Stability against breakup of charges (+2, +2, −1, −2) of masses (10, 10, 1, 1)

Four point charges move in continuous three-dimensional space, with H = Σ pᵢ²/2mᵢ + Σᵢ<ⱼ qᵢqⱼ/rᵢⱼ and ħ = 1. Particles 1 to 4 have charges +2, +2, −1, −2 and masses 10, 10, 1, 1. E is the bottom of the spectrum, at zero total momentum, with identical particles symmetric in space. Labels such as 13 name groups of particles. Is there a bound state, and by how much?

All bounds are rounded outwards (lower ones down, upper ones up), with T and the required −V rounded up. Percentages come from the printed numbers and, except the first trial function's, are rounded down.

By the HVZ theorem the continuum starts at the lowest breakup into two fragments. A trial energy proves binding only against lower bounds on those. A fragment with no attraction counts as 0, and a pair with attraction −g/r and ν = 1/mᵢ + 1/mⱼ has −g²/(2ν). Triples are bounded below by a verified local energy (Barta) or by their pairs. Upper bounds come from Gaussians or from their own breakups. Rounded outwards:
13, 23: g = 2, ν = 1.1, energy [−1.8182, −1.8181]
14, 24: g = 4, ν = 1.1, energy [−7.2728, −7.2727]
123: [−1.8210, −1.8181], not shown to be below its pair 13
124: [−8.0524, −8.0287], at least 10% below its pair 14
134, 234: [−7.2840, −7.2727], not shown to be below its pair 14

The breakups, up to symmetry, are:
fragments | their charges | energy
13 + 24 | +1, 0 | [−9.0910, −9.0908]
124 + 3 | +2, −1 | [−8.0524, −8.0287]
134 + 2 | −1, +2 | [−7.2840, −7.2727]
123 + 4 | +3, −2 | [−1.8210, −1.8181]
12 + 34 | +4, −3 | 0
The lowest is 13 + 24.

A first trial function is exp(−Σ aᵢⱼrᵢⱼ²), with a₁₃ = a₂₃ = 0.42, a₁₄ = a₂₄ = 1.6 and the rest zero. Its kinetic energy is (3/2)Σaν ≈ (3/2)(2 × 0.42 × 1.1 + 2 × 1.6 × 1.1) ≈ 6.67. Each ⟨1/r⟩ is √(8/(πΩ)), where Ω is the pair's resistance in a network of conductances aᵢⱼ: Ω₁₂ = 0.9901, Ω₁₃ = Ω₂₃ = 1.438, Ω₁₄ = Ω₂₄ = 0.5600, Ω₃₄ = 1.503. The potential energy is 4 × 1.604 − 4 × 1.331 − 8 × 2.132 + 2 × 1.302 ≈ −13.36. The total, about −6.69, is 26% short of −9.0910.

Sums of such Gaussians, symmetrized and with every aᵢⱼ locally optimized as a random search adds terms, under a growing cap on their widths, give in ball arithmetic the upper bounds U. Margins are relative, and rounded down.
Gaussians | U | margin below −9.0910 | seconds
1 | −8.02 | −11.8% | 0.03
3 | −9.30 | 2.29% | 0.07
8 | −9.73 | 7.02% | 0.2
20 | −9.8625 | 8.48% | 1
60 | −9.8846 | 8.72% | 2.8
200 | −9.8860 | 8.74% | 14

U first passes −9.0910 with three Gaussians. The system is bound, by at least 0.795. A separate splitting of H into triples gives E ≥ −10.995, so the binding energy is at most 1.91.

In the last trial state (⟨1/r⟩ is rounded so as to raise the energy, and ⟨r⟩ is uncertified):
pairs | qᵢqⱼ | ⟨1/r⟩ | ⟨r⟩ | ⟨r⟩ of the pair alone
12 | +4 | 1.5486 | 0.743 | –
13, 23 | −2 | 1.5755 | 0.918 | 0.825
14, 24 | −4 | 2.7803 | 0.563 | 0.413
34 | +2 | 1.2894 | 1.03 | –
Its potential energy is thus V ≤ −19.771, and its kinetic energy is found to be T ≤ 5.7703/m₁ + 5.7703/m₂ + 1.6565/m₃ + 7.0757/m₄. For other masses the same state, best dilated, gives E ≤ −V²/(4T). That proves binding if it's below each breakup whose fragments don't have opposite charges, since a 1/r tail binds any that do. For example:
change | T | E ≤ | those breakups ≥ | verdict
m₁ × 0.8 | 10.031 | −9.742 | −9.051 (13 + 24) | bound
m₁ × 1.25 | 9.7709 | −10.001 | −9.226 (14 + 23) | bound
m₃ × 0.8 | 10.301 | −9.486 | −8.755 (13 + 24) | bound
m₃ × 1.25 | 9.5550 | −10.227 | −9.495 (13 + 24) | bound
m₄ × 0.8 | 11.656 | −8.383 | −7.745 (13 + 24) | bound
m₄ × 1.25 | 8.4712 | −11.535 | −10.708 (13 + 24) | bound
m₁ and m₂ × 0.8 | 10.175 | −9.604 | −8.889 (13 + 24) | bound
m₁ and m₂ × 1.25 | 9.6555 | −10.120 | −9.260 (13 + 24) | bound
At the original masses it's enough that −V ≥ 18.961 > √(4 × 9.8863 × 9.0910). The repulsions add up to at most 8.774 and can only raise thresholds, so they could all be 9.2% stronger.

Suppose that only one level of the trial state's symmetry lay below ρ = −9.0910, which isn't proved. With the state's variance of 2.04 and ρ − U ≥ 0.795, Temple's inequality would give E ≥ −9.886093 − 2.04/0.795 ≥ −12.46, no better than −10.995. A further calculation, which weights the residual by the inverse kinetic energy (Lehmann and Goerisch), would give −9.88755. Without the hypothesis, this shows only that some level lies between that value and ρ.